A local average in the Ising ferromagnet in a field on the honeycomb lattice with third neighbours

The infinite honeycomb lattice with third neighbours has sites A and B in each cell (x,y). The bonds are A–B, A–B(−1,0), A–B(0,−1), A–B(−1,−1), A–B(−1,1), A–B(1,−1) and their translates, where a bare letter means cell 0. Each site has a spin + or −, and δᵢⱼ is 1 for equal spins and 0 otherwise, while uᵢ is 1 for + and 0 for −. The Boltzmann weight has a factor (3/2)^δᵢⱼ for each bond and (4/3)^uᵢ for each site. Up to a shift of the energy's zero, that is H = −ΣJσᵢσⱼ − hΣσᵢ with βJ = 0.203 and βh = 0.144. Bound ⟨uᵢ⟩ on site A, averaged over the lattice's symmetries, in any periodic Gibbs state.

Bounds are rounded outwards (lower ones down, upper ones up), and the gaps between them come from the printed numbers.

Averaging over lattice symmetries keeps a state Gibbs. In a Gibbs state any finite set of free sites has Boltzmann probabilities given its boundary (the Dobrushin–Lanford–Ruelle equations), but the boundary's distribution is unknown. So any quantity's average lies between its least and greatest conditional mean, and terms that average to zero by symmetry may be added to it first. The tables give these conditional means, with one boundary state for each distinct row of means, and in each ⟨X⟩ is the wanted average.

Let site 0 = A be free, with the boundary 1 = B, 2 = B(−1,0), 3 = B(0,−1), 4 = B(−1,−1), 5 = B(−1,1), 6 = B(1,−1). Take X = u₀ and Y = (u₁ + u₂ + u₃ + u₄ + u₅ + u₆)/6. By symmetry ⟨X⟩ = ⟨Y⟩.
boundary | odds +:− | X | Y | X + 7(X − Y) | X + (2/3)(X − Y)
++++++ | 243:16 | 243/259 | 1 | 0.506 | 697/777
+++++− | 27:4 | 27/31 | 5/6 | 1.134 | 0.896
++++−− | 3:1 | 3/4 | 2/3 | 1.333 | 0.806
+++−−− | 4:3 | 4/7 | 1/2 | 1.071 | 0.619
++−−−− | 16:27 | 16/43 | 1/3 | 0.643 | 0.398
+−−−−− | 64:243 | 64/307 | 1/6 | 923/1842 | 0.236
−−−−−− | 256:2187 | 0.1048 | 0 | 0.838 | 0.175
X + 7(X − Y) is least at +−−−−−, so ⟨X⟩ ≥ 923/1842. X + (2/3)(X − Y) is greatest at ++++++, so ⟨X⟩ ≤ 697/777.

Using every such identity gives a linear program for the boundary states' probabilities. Each row below adds one set of free sites, which replaces any that it contains. Gaps are relative to |⟨uᵢ⟩ − 1/2|, the distance from random states, which is 0.366 at the Monte Carlo estimate ⟨uᵢ⟩ ≈ 0.866.
region added | unknowns | ⟨uᵢ⟩ ≥ | ⟨uᵢ⟩ ≤ | gap | time
each single site | 20 | 0.502 | 0.897 | 108% | <0.01 s
B(−1,−1), A | 288 | 0.743 | 0.881 | 38% | 0.04 s
B(−1,0), A | 576 | 0.755 | 0.879 | 34% | 0.2 s

In row 2, the range is [0.116, 0.934] from one region and its own symmetries alone, [0.541, 0.893] with identities between single sites and [0.548, 0.883] with those between pairs. The largest shifts, in total variation, that each neighbour alone can cause in a site's distribution sum to as much as 6×60/301 ≈ 1.20, so Dobrushin's criterion does not apply. With the weight (3/2)^(δᵢⱼ) changed to w^(δᵢⱼ), row 2 gives [0.610, 0.614] at w = 8/7, [0.652, 0.673] at w = 5/4, [0.034, 0.986] at w = 2 and [0.002, 0.999] at w = 3.